Bottom of the lowest band, from local energies, in a hexagonal lattice with plane group p6

A particle in the infinite continuum has H = −∇² + V, where

V = −0.6 C₁ − 0.2 C₂
C₁ = cos x + cos y + cos(x − y)
C₂ = cos(4x − y) + cos(3x − 4y) + cos(x + 3y)

The coordinates are the phases bᵢ·r of the cell's reciprocal basis, so ∇² = ∂x² + ∂x∂y + ∂y², with energies in units of ħ²b₁²/2m. Reciprocal vectors G = (h, j) have integer entries, and |G|² = h² + hj + j². Bound the least energy E₀, which is measured from V's mean.

Bounds are rounded outwards (lower ones down, upper ones up). Percentages come from the printed numbers.

Term by term, V ≥ v = −(0.6×3 + 0.2×3) = −2.4. To improve on E₀ ≥ −2.4, write H = (∇ + ∇S)†·(∇ + ∇S) + ε, with S real and periodic. Here ε = V + ∇²S − |∇S|² is the local energy of exp(−S). The first term is nonnegative and annihilates exp(−S), so min ε ≤ E₀ ≤ max ε (Barta).

Build S from C₁ and C₂. Each symmetrized wave C below has −∇²C = tC, so its coefficient in ∇Cᵢ·∇Cⱼ is that in CᵢCⱼ times (tᵢ + tⱼ − t)/2.

wave | t | size at most
C₁ | 1 | 3
C₂ | 13 | 3
C₃ = cos(2x − y) + cos(x − 2y) + cos(x + y) | 3 | 3
C₄ = cos 2x + cos 2y + cos(2x − 2y) | 4 | 3
C₅ = cos(3x − y) + cos(2x − 3y) + cos(x + 2y) | 7 | 3
C₆ = cos 3x + cos 3y + cos(3x − 3y) | 9 | 3
C₇ = cos(4x − 2y) + cos(2x − 4y) + cos(2x + 2y) | 12 | 3
C₈ = cos 4x + cos 4y + cos(4x − 4y) | 16 | 3
C₉ = cos(5x − 2y) + cos(3x − 5y) + cos(2x + 3y) | 19 | 3
C₁₀ = cos(5x − y) + cos(4x − 5y) + cos(x + 4y) | 21 | 3
C₁₁ = cos(7x − 5y) + cos(5x + 2y) + cos(2x − 7y) | 39 | 3
C₁₂ = cos(8x − 2y) + cos(6x − 8y) + cos(2x + 6y) | 52 | 3

C₁² = 3/2 + C₁ + C₃ + (1/2) C₄, so |∇C₁|² = 3/2 + (1/2) C₁ − (1/2) C₃ − (1/2) C₄
C₁C₂ = (1/2) C₅ + (1/2) C₆ + (1/2) C₇ + (1/2) C₈ + (1/2) C₉ + (1/2) C₁₀, so ∇C₁·∇C₂ = (7/4) C₅ + (5/4) C₆ + (1/2) C₇ − (1/2) C₈ − (5/4) C₉ − (7/4) C₁₀
C₂² = 3/2 + C₂ + C₁₁ + (1/2) C₁₂, so |∇C₂|² = 39/2 + (13/2) C₂ − (13/2) C₁₁ − (13/2) C₁₂

For S = s₁C₁ + s₂C₂, ε has mean −1.5 s₁² − 19.5 s₂², and its terms include C₁ times −0.6 − s₁ − 0.5 s₁² and C₂ times −0.2 − 13 s₂ − 6.5 s₂².

The coefficients −0.6 and −1/65 would make ∇²S cancel V. Tuned for a term-by-term estimate, S = −0.2 C₁ − 0.015 C₂ gives
ε = −0.0643875 − 0.42 C₁ − 0.0064625 C₂ + 0.02 C₃ + 0.02 C₄ − 0.0105 C₅ − 0.0075 C₆ − 0.003 C₇ + 0.003 C₈ + 0.0075 C₉ + 0.0105 C₁₀ + 0.0014625 C₁₁ + 0.0014625 C₁₂.
The waves add up to at most 1.5342 in size, so E₀ ≥ −1.599.

Tuned for the true minimum, S = −0.41 C₁ − 0.013 C₂ gives
ε = −0.2554455 − 0.27405 C₁ − 0.0320985 C₂ + 0.08405 C₃ + 0.08405 C₄ − 0.018655 C₅ − 0.013325 C₆ − 0.00533 C₇ + 0.00533 C₈ + 0.013325 C₉ + 0.018655 C₁₀ + 0.0010985 C₁₁ + 0.0010985 C₁₂.
At (0, π/2), ε ≈ −0.700, and subdivision proves −0.724 ≤ ε ≤ 0.34 everywhere.

Since min ε is concave in S, it can be maximized numerically, and then proved by subdivision. The listed waves join S in order of their terms' sizes in the last ε above. The shortfall is measured from the upper end of −0.6231582 ≤ E₀ ≤ −0.6231581, which Ritz's method and a Schur complement give in 422 fully symmetric functions (the ground state is positive, so it has that symmetry).

waves in S | rounded coefficients of C₁, C₂ | E₀ ≥ | relative shortfall | time
C₁ and C₂ | −0.42, −0.014 | −0.720 | 16% | 14 ms
+ C₃, C₄ | −0.46, −0.015 | −0.706 | 13% | 34 ms
+ C₅, C₆, C₁₀ | −0.56, −0.010 | −0.648 | 4.0% | 65 ms
+ C₇, C₈, C₉, C₁₁, C₁₂ | −0.57, −0.011 | −0.637 | 2.2% | 0.5 s
+ 12 more from the previous row's ε | −0.62, −0.012 | −0.62396 | 0.13% | 1.8 s
+ 24 more from the previous row's ε | −0.62, −0.012 | −0.623230 | 0.012% | 3.1 s

The dual of the first row minimizes the energy over densities subject only to the uncertainty relation ⟨−∇²⟩ ≥ (1/4) ⟨C₁⟩²/⟨3/2 + (1/2) C₁ − (1/2) C₃ − (1/2) C₄⟩ and those for other mixtures of C₁ and C₂. These means are uncertified:

mean of | relaxed density | ground state
C₁ | 1.8 | 1.8
C₂ | 0.13 | 0.07
−∇² | 0.39 | 0.47

Second-order perturbation theory gives −0.6²×(3/2)/1 − 0.2²×(3/2)/13 ≈ −0.5446, which is provably too high, by about 13% of |E₀|.